Classical spins with Dzyaloshinskii–Moriya, Kitaev and off-diagonal terms on the simple cubic lattice, with J₁, D₁, K₂ and Γ₂

The infinite simple cubic lattice consists of the integer points (x, y, z), with metric R² = x² + y² + z². Each site has a classical unit vector S in three dimensions, and each pair of class 1 has the energy J₁ S·S′ + D₁ n·(S×S′) and each pair of class 2 has the energy K₂ S_γS′_γ − Γ₂ n_αn_β(S_αS′_β + S_βS′_α). For the separation (x, y, z) from S to S′, n is the shortest integer vector along it, γ is the axis on which n vanishes, and α, β are the axes on which n is not zero.

class | R² | example | pairs per site
1 | 1 | (0,0,0) to (1,0,0) | 3
2 | 2 | (0,0,0) to (1,1,0) | 6

Bound the ground-state energy per site, E₀, for (J₁, D₁, K₂, Γ₂) = (2, −2, −1, 3), (3, −5, 2, 1), (5, 2, −1, −2) and (1, 2, −1, 3).

Decimal bounds are rounded outwards (lower ones down, upper ones up). Gaps come from the printed bounds.

The Luttinger–Tisza method relaxes |S| = 1 on every site to ⟨|S|²⟩ = 1 on average. The energy is then a quadratic form in Fourier modes, so E₀ ≥ min λ(k), where λ is the lowest eigenvalue of Λ = ½ Σ M e^(ik·r), summed over the separations r, with M the matrix of a bond S·MS′. Here k·r = ux + vy + wz. The nonzero upper entries are
Λ(x,x) = J₁(cos u + cos v + cos w) + 2K₂ cos v cos w
Λ(x,y) = D₁ i sin w + 2Γ₂ sin u sin v
Λ(x,z) = −D₁ i sin v + 2Γ₂ sin u sin w
Λ(y,y) = J₁(cos u + cos v + cos w) + 2K₂ cos u cos w
Λ(y,z) = D₁ i sin u + 2Γ₂ sin v sin w
Λ(z,z) = J₁(cos u + cos v + cos w) + 2K₂ cos u cos v

Symmetric points of the zone, with some exact eigenvalues, are:
k₁ = (0°, 0°, 0°): 3J₁ + 2K₂ (×3)
k₂ = (180°, 0°, 0°): J₁ − 2K₂ (×2), J₁ + 2K₂
k₃ = (180°, 180°, 0°): −J₁ − 2K₂ (×2), 2K₂ − J₁
k₄ = (180°, 180°, 180°): 2K₂ − 3J₁ (×3)

For (2, −2, −1, 3), the largest singular value of M is √8 in class 1 and 3 in class 2, so term by term E₀ ≥ −3·√8 − 6·3 ≥ −26.49.
In floating point, λ = 4, 0, −4, −8 at the symmetric points. The least found is −11, at k = (120°, 120°, 120°). A grid of N steps along each reciprocal period misses at most B(2π/N)²/8, where B sums bounds on Λ's second derivatives in those phases. With B = 42, the grids N = 8, 64, 8192 (refined only where needed, in interval arithmetic) have the least λ = −10.6921, −10.9946, −11.0000, and so prove E₀ ≥ −14.0, −11.046, −11.0001, in 0.6 s.
Coplanar spins with periods (1,0,1), (0,1,1), (1,1,−1), pointing along [1,0,1] at (0,0,0); [0,−1,−1] at (1,0,0); [−1,1,0] at (0,0,1), have energies per site, coupling by coupling, of (−3, −3, −1/2, −9/2) and E = −11. So −11.0001 ≤ E₀ ≤ −11. Relative to the size of the upper bound, the gaps were 141% (terms) and 0.00091% (Luttinger–Tisza, all from the grid and rounding).

For (3, −5, 2, 1), the largest singular value of M is √34 in class 1 and 2 in class 2, so term by term E₀ ≥ −3·√34 − 6·2 ≥ −29.50.
Here λ = 13, −1, −7, −5 at the symmetric points. The least found is −12.5810, at k = (114.7°, 114.7°, 114.7°). With B = 42, the grids N = 8, 64, 8192 have the least λ = −12.0788, −12.5722, −12.5810, and so prove E₀ ≥ −15.4, −12.623, −12.5811, in 0.7 s.
Coplanar spins with periods (1,0,1), (0,1,1), (1,1,−1), pointing along [0,1,1] at (0,0,0); [1,−1,0] at (1,0,0); [−1,0,−1] at (0,0,1), have energies (−9/2, −15/2, 1, −3/2) and E = −25/2. Coplanar spins at azimuth k·r on the site at r, with k = (114.7°, 114.7°, 114.7°), all at polar angle 90° (as whenever none is given), turning right-handedly about (1,1,1) and averaged over a common phase, have energies (−3.7608, −7.8679, 0.6985, −1.6508) and E ≤ −12.5810. So −12.5811 ≤ E₀ ≤ −12.5810. The gaps were 134% (terms) and 0.00079% (Luttinger–Tisza, all from the grid and rounding).

For (5, 2, −1, −2), the largest singular value of M is √29 in class 1 and 2 in class 2, so term by term E₀ ≥ −3·√29 − 6·2 ≥ −28.16.
Here λ = 13, 3, −7, −17 at the symmetric points. The least found is −17.2801, at k = (180°, 180°, 164.1°). With B = 39, the grids N = 8, 64, 8192 have the least λ = −17, −17.2792, −17.2801, and so prove E₀ ≥ −20.1, −17.327, −17.2802, in 0.3 s.
Collinear spins with periods (1,1,0), (1,0,1), (0,1,1), pointing along [0,−1,0] at (0,0,0); [0,1,0] at (1,0,0), have energies (−15, 0, −2, 0) and E = −17. Coplanar spins with k = (180°, 180°, −164.1°), turning right-handedly about (0,0,1) and averaged over a common phase, have energies (−14.8087, −0.5479, −1.9235, 0) and E ≤ −17.2801. So −17.2802 ≤ E₀ ≤ −17.2801. The gaps were 63% (terms) and 0.00058% (Luttinger–Tisza, all from the grid and rounding).

For (1, 2, −1, 3), the largest singular value of M is √5 in class 1 and 3 in class 2, so term by term E₀ ≥ −3·√5 − 6·3 ≥ −24.71.
Here λ = 1, −1, −3, −5 at the symmetric points. The least found is −9.8546, at k = (105°, 105°, 105°). With B = 39, the grids N = 8, 64, 8192 have the least λ = −9.4641, −9.8487, −9.85457, and so prove E₀ ≥ −12.5, −9.896, −9.8546, in 0.4 s.
Coplanar spins, optimized in the 7-site cell with periods (1,0,1), (0,1,1), (2,2,−3) (directions not listed), have energies (−0.6676, −3.3772, −0.0990, −5.7029) and E ≤ −9.8467. Coplanar spins with k = (−105°, 105°, 105°), turning right-handedly about (1,−1,−1) and averaged over a common phase, have energies (−0.77646, −3.34607, −0.13397, −5.59808) and E ≤ −9.8545. So −9.8546 ≤ E₀ ≤ −9.8545. The gaps were 151% (terms) and 0.0010% (Luttinger–Tisza, all from the grid and rounding).